Particular solutions in a convex pentagon

The vertices are A(0, 0), B(5, 0), C(10, 3), D(1, 2) and E(0, 1), anticlockwise. Enclose the lowest eigenvalues of the continuum −∇² with hard walls.

Bounds are rounded outwards (lower ones down, upper ones up), and the relative error ε is rounded up.

In polar coordinates about a corner, with θ = 0 on the next side and continuous across the polygon, write [ν] = J_ν(1.49r) sin νθ. If ν is a multiple of 180°/angle, this vanishes on both adjacent sides. The sum u of the terms below solves −∇²u = 1.49²u exactly, and is fitted to be small on the walls. Every fit starts from an accurate finite-element estimate of the level.

corner | angle | terms | r, θ at (4, 1) | value there
A | 90° | 0.5[2] + 0.34[4] | 4.123, 14.0° | 0.0323
B | 149.04° | 1.29[1.208] − 0.08[2.416] + 0.17[3.623] + 0.05[4.831] | 1.414, 104.0° | 0.6061
C | 24.62° | 0.88[7.310] | 6.325, 12.1° | 0.2801
D | 141.34° | 0.35[1.274] − 0.37[2.547] + 0.04[3.821] + 0.15[5.094] | 3.162, 116.6° | 0.0665
E | 135° | 0.41[4/3] − 0.12[8/3] + 0.37[4] + 0.47[16/3] | 4.000, 90.0° | 0.0159

side | u at its midpoint, corner by corner | proved bound on its size along the side
AB | −0.0942 + 0.1469 − 0.0581 = −0.0054 | 0.014
BC | 0.028 + 0.054 − 0.086 = −0.004 | 0.023
CD | −0.035 + 0.103 − 0.057 = 0.011 | 0.032
DE | 0.1074 − 0.0653 − 0.0452 = −0.0031 | 0.013
EA | −0.0094 + 0.0221 − 0.0129 = −0.0002 | 0.0096

On the disc of radius 1 about (4, 1), the angular mean of u is 1.001 J₀(1.49r), whose square integrates to 1.001²π×1²(J₀² + J₁²), with J₀ = 0.517 and J₁ = 0.557 at the rim. So ‖u‖ ≥ 1.34. Then ε = (wall maximum)√area/‖u‖ ≤ 0.032√16.5/1.34 ≤ 0.098, and Moler–Payne puts a level between 1.49²/(1 ± ε), in [2.02, 2.47]. It is λ₁, since finite elements prove λ₂ ≥ 3.03. Longer sums, with the wavenumber refitted, give:

terms | relative error ε | lower | upper | time
16 | 0.070 | 2.07 | 2.39 | 0.3 s
24 | 0.011 | 2.177 | 2.227 | 0.4 s
32 | 0.00064 | 2.2003 | 2.2033 | 0.4 s
40 | 7.3×10⁻⁵ | 2.20164 | 2.20197 | 0.4 s
48 | 1.6×10⁻⁵ | 2.201768 | 2.201839 | 0.7 s

With one corner left out and all 32 terms placed at the others, ε is 0.076 without B (ν = 1.208), 0.023 without D (ν = 1.274), 0.0079 without E (ν = 4/3), 0.00082 without A (ν = 2) and 0.00037 without C (ν = 7.310).

Higher levels are enclosed in the same way, and numbered by finite-element bounds on their neighbours.

level | the one before ≤ | the next ≥ | ε, 48 terms | enclosure
2 | 2.21 | 4.13 | 0.00029 | 3.0596 to 3.0615
3 | 3.07 | 5.37 | 0.0013 | 4.167 to 4.179
4 | 4.18 | 6.83 | 0.016 | 5.35 to 5.54